A strict-correlation bound on the ground state of four electrons hopping on 6 sites of a face-centred cubic lattice

A finite lattice model has four spin-½ electrons, at most two per site. With coordinates in units of 1/√2, the sites are A (1,1,0), B (0,2,0), C (1,0,1), D (0,1,1), E (2,1,1), F (1,2,1). The Coulomb pair energy 36/r is rounded to w = 36, 25, 21 at squared distances r² = 1, 2, 3. A pair on one site has w = 50. An attraction −w to B (−50 on the site itself) gives the rounded site energies v = A −36, B −50, C −21, D −36, E −21, F −36. With n_i counting the particles on site i, the Hamiltonian is Ĥ = T + Σ v_i n_i + W, where W is the total repulsion and T hops with amplitude −t = −5 along the bonds AB, AC, AD, AE, AF, BD, BF, CD, CE, DF, EF. E₀ is its lowest eigenvalue.

Bounds are rounded outwards (lower ones down, upper ones up). Gaps come from the printed numbers.

The pair energies are
   A  B  C  D  E  F
A 50 36 36 36 36 36
B    50 21 36 21 36
C       50 36 36 25
D          50 25 36
E             50 36
F                50

Upper bounds. Without hopping, the best configuration (list of occupied sites) is BBCE, with repulsion 50 + 21 + 21 + 21 + 21 + 36 = 170 and site energy −142, so E₀ ≤ 28. A trial vector from diagonalizing 225 states of least |S_z| gives E₀ ≤ 3.79, with ⟨n⟩ = A 0.27, B 1.73, C 0.73, D 0.27, E 0.73, F 0.27. Gaps are relative to the 24.21 that hopping gains.

Lower bounds. For any potential u, Ĥ = (T + Σ (v_i + u_i) n_i) + (W − Σ u_i n_i). The first part describes free fermions, and is at least the sum of its lowest filled levels, which are rounded down here. The second is classical, and is at least its minimum over the 90 configurations.
1. Take u = 0. The filled levels sum to −2·57.78 − 2·41.59 = −198.74. The classical minimum is 170, at BBCE. So E₀ ≥ −28.74 (gap 134%).
2. Take u = −v, which leaves bare hopping. The filled levels sum to −2·18.90 − 2·3.56 = −44.92. The classical minimum is 170 − 142 = 28, at BBCE. So E₀ ≥ −16.92 (gap 86%).
3. Take the mean field of the trial occupations, Σ_{j≠i} w_ij ⟨n_j⟩ + 25⟨n_i⟩, rounded and shifted: u = (38, 0, 4, 30, 4, 30). The filled levels sum to −2·52.07 − 2·26.20 = −156.54. The classical minimum is 230 − 136 = 94, at AADF. So E₀ ≥ −62.54 (gap 274%).
4. Maximize over u, which is Kohn–Sham theory with the strictly correlated functional, and round: u = (21, 20, 0, 19, 0, 19). The filled levels sum to −2·39.37 − 2·28.07 = −134.88. The classical minimum is 190 − 60 = 130, at ABCF (tied with ABDE, BBCE, BBCF and BBDE). So E₀ ≥ −4.88 (gap 36%).

Before u is rounded, mixtures of the free ground states and of the classical minima share one density, A 0.39, B 1.61, C 0.71, D 0.29, E 0.71, F 0.29 (uncertified). The determinant of the filled levels is itself a trial state, with energy at most 6.9. The gap of 8.67 has two sources: the trial vector lies 2.26 above step 4's sum of levels and 6.41 above its classical minimum. Eight of the vector's likeliest configurations are
configuration | repulsion W | Σu | W − Σu above its minimum | probability
BBCE | 50 + 21 + 21 + 21 + 21 + 36 = 170 | 40 | 0 | 0.256
BBCF | 50 + 21 + 36 + 21 + 36 + 25 = 189 | 59 | 0 | 0.076
BBDE | 50 + 36 + 21 + 36 + 21 + 25 = 189 | 59 | 0 | 0.076
ABBC | 36 + 36 + 36 + 50 + 21 + 21 = 200 | 61 | 9 | 0.068
ABBE | 36 + 36 + 36 + 50 + 21 + 21 = 200 | 61 | 9 | 0.068
BBCC | 50 + 21 + 21 + 21 + 21 + 50 = 184 | 40 | 14 | 0.047
BBEE | 50 + 21 + 21 + 21 + 21 + 50 = 184 | 40 | 14 | 0.047
BCDE | 21 + 36 + 21 + 36 + 36 + 25 = 175 | 39 | 6 | 0.040

Changing the hopping, with u optimized anew and each gap relative to that hopping's gain:
t | E₀ ≥, with u = 0 | E₀ ≥, best u | E₀ ≤ | gap
1 | −6.4 | 24.42 | 26.72 | 180%
2 | −11.3 | 18.33 | 22.97 | 92%
5 | −28.8 | −4.88 | 3.79 | 36%
8 | −49.3 | −29.92 | −19.53 | 22%
20 | −147.4 | −133.96 | −121.19 | 8.6%
80 | −681.5 | −668.80 | −654.63 | 2.1%